Order of two Bloch levels at Γ in an oblique lattice with plane group p2

A particle in the infinite continuum has H = −∇² + V, with

V = −0.5 C₁ − 0.4 C₂
C₁ = cos y
C₂ = cos(x + y)

The coordinates are the phases bᵢ·r of the cell's reciprocal basis, so ∇² = ∂x² + 0.5∂x∂y + 2∂y², with energies in units of ħ²b₁²/2m. Reciprocal vectors G = (h, j) have integer entries, and |G|² = h² + 0.5hj + 2j².

At Bloch vector k = (0, 0), sector A is odd under (x, y) → (−x, −y). Sector B is even under (−x, −y). Bound their lowest levels, E_A and E_B, and Δ = E_B − E_A.

Bounds are rounded outwards (lower ones down, upper ones up). Percentages, and bounds on Δ for this V, come from the printed numbers.

Term by term, V ≥ v = −(0.5×1 + 0.4×1) = −0.9.

Sector A has symmetrized waves of kinetic energy 1, 2, 2.5, …, of which eight are needed.

function | kinetic energy t | mean square
f₁ = sin x | 1 | 1/2
f₂ = sin y | 2 | 1/2
f₃ = sin(x − y) | 2.5 | 1/2
f₄ = sin(x + y) | 3.5 | 1/2
f₅ = sin 2x | 4 | 1/2
f₆ = sin(2x + y) | 7 | 1/2
f₇ = sin(x − 2y) | 8 | 1/2
f₈ = sin 2y | 8 | 1/2

C₁f₁ = (1/2) f₃ + (1/2) f₄
C₂f₁ = −(1/2) f₂ + (1/2) f₆
Vf₁ = 0.2 f₂ − 0.25 f₃ − 0.25 f₄ − 0.2 f₆
C₁f₃ = (1/2) f₁ + (1/2) f₇
C₂f₃ = (1/2) f₅ − (1/2) f₈
Vf₃ = −0.25 f₁ − 0.2 f₅ − 0.25 f₇ + 0.2 f₈

So f₁ has energy θ = 1, and squared couplings (after normalization) w₂ = 0.2² = 0.04, w₃ = 0.25² = 0.0625, w₄ = 0.25² = 0.0625 and w₆ = 0.2² = 0.04. Orthogonal to f₁ and f₃, H ≥ t + v ≥ 2 − 0.9 = 1.1. So E = 0.791 is a lower bound if the Schur complement of H − E on f₁ and f₃ is nonnegative. Each other function lowers that by at most the product of its couplings over t + v − E, which leaves 1/2 × [[a, b], [b, c]], with
a = 0.209 − 0.04/0.309 − 0.0625/1.809 − 0.04/5.309 ≥ 0.0374
c = 1.709 − 0.04/2.309 − 0.1025/6.309 ≥ 1.6754
b = −0.25
As a > 0 and ac ≥ b², E_A ≥ 0.791. From above, f₁ + u f₃ has energy (1 − 0.5 u + 2.5 u²)/(1 + u²), and u = 0.16 gives E_A ≤ 0.960.

Sector B starts at t = 0, 1, 2, …, of which six are needed.

function | t | mean square
g₁ = 1 | 0 | 1
g₂ = cos x | 1 | 1/2
g₃ = cos y | 2 | 1/2
g₄ = cos(x + y) | 3.5 | 1/2
g₅ = cos 2y | 8 | 1/2
g₆ = cos(x + 2y) | 10 | 1/2

C₁g₁ = g₃
C₂g₁ = g₄
Vg₁ = −0.5 g₃ − 0.4 g₄
C₁g₃ = (1/2) g₁ + (1/2) g₅
C₂g₃ = (1/2) g₂ + (1/2) g₆
Vg₃ = −0.25 g₁ − 0.2 g₂ − 0.25 g₅ − 0.2 g₆

Here θ = 0, and w₃ = 0.5²/2 = 0.125 and w₄ = 0.4²/2 = 0.08. Keeping g₁ and g₃, with E = −0.097 below 1 − 0.9:
a = 0.097 − 0.08/2.697 ≥ 0.0673
c = 1.0485 − 0.02/0.197 − 0.03125/7.197 − 0.02/9.197 ≥ 0.9404
b = −0.25
As a > 0 and ac ≥ b², E_B ≥ −0.097. From above, g₁ + u g₃ has energy (−0.5 u + u²)/(1 + 0.5 u²), and u = 0.24 gives E_B ≤ −0.060.

So far −1.057 ≤ Δ ≤ −0.851, which already puts B lower. Now let P project on a sector's n functions of least kinetic energy, listed above or not. Ritz's upper bound ignores the rest. Schur's lower bound keeps the couplings to them, but lowers V to −0.9 among them. Aronszajn's lowers W = V + 0.9 ≥ 0 to WP(PWP)⁻¹PW, and also bounds the second level, which Temple's inequality needs.

sector | n | Ritz (upper) | Schur | Aronszajn | Temple | (upper − best lower)/splitting | time
A | 1 | 1.00 | 0.76 | 0.80 | 0.00 | 20% | 3 ms
A | 3 | 0.924 | 0.879 | 0.882 | 0.825 | 4.3% | 3 ms
A | 7 | 0.8939 | 0.8926 | 0.8927 | 0.8868 | 0.12% | 3 ms
A | 16 | 0.8928218 | 0.8928180 | 0.8928181 | 0.8927645 | 0.00038% | 3 ms
B | 1 | 0.00 | −0.14 | −0.12 | −2.06 | 12% | 3 ms
B | 3 | −0.061 | −0.094 | −0.092 | −0.154 | 3.2% | 3 ms
B | 7 | −0.08507 | −0.08571 | −0.08569 | −0.09042 | 0.063% | 3 ms
B | 17 | −0.08564409 | −0.08564460 | −0.08564460 | −0.08565428 | 5.2×10⁻⁵% | 3 ms

Hence −0.97846640 ≤ Δ ≤ −0.97846219, and B is lower. Among all the levels at this k (uncertified), E_A is band 2 and E_B is band 1.

First-order perturbation theory gives Δ = −1. Second order gives 1 − 0.04/1 − 0.0625/1.5 − 0.0625/2.5 − 0.04/6 ≈ 0.88667 for A, which is provably too low, by about 0.63% of |Δ|. For B it gives 0 − 0.125/2 − 0.08/3.5 ≈ −0.08536, which is provably too high, by about 0.029% of |Δ|.

By Hellmann–Feynman, ⟨C⟩ is a level's slope in that term's amplitude. Every term has mean 0 in f₁ and g₁. The means in the converged states are uncertified, and the last column is proved.

term | mean in state A | in state B | Δ without the term
C₁ | 0.24 | 0.24 | [−0.978, −0.977]
C₂ | 0.21 | 0.12 | [−0.997, −0.996]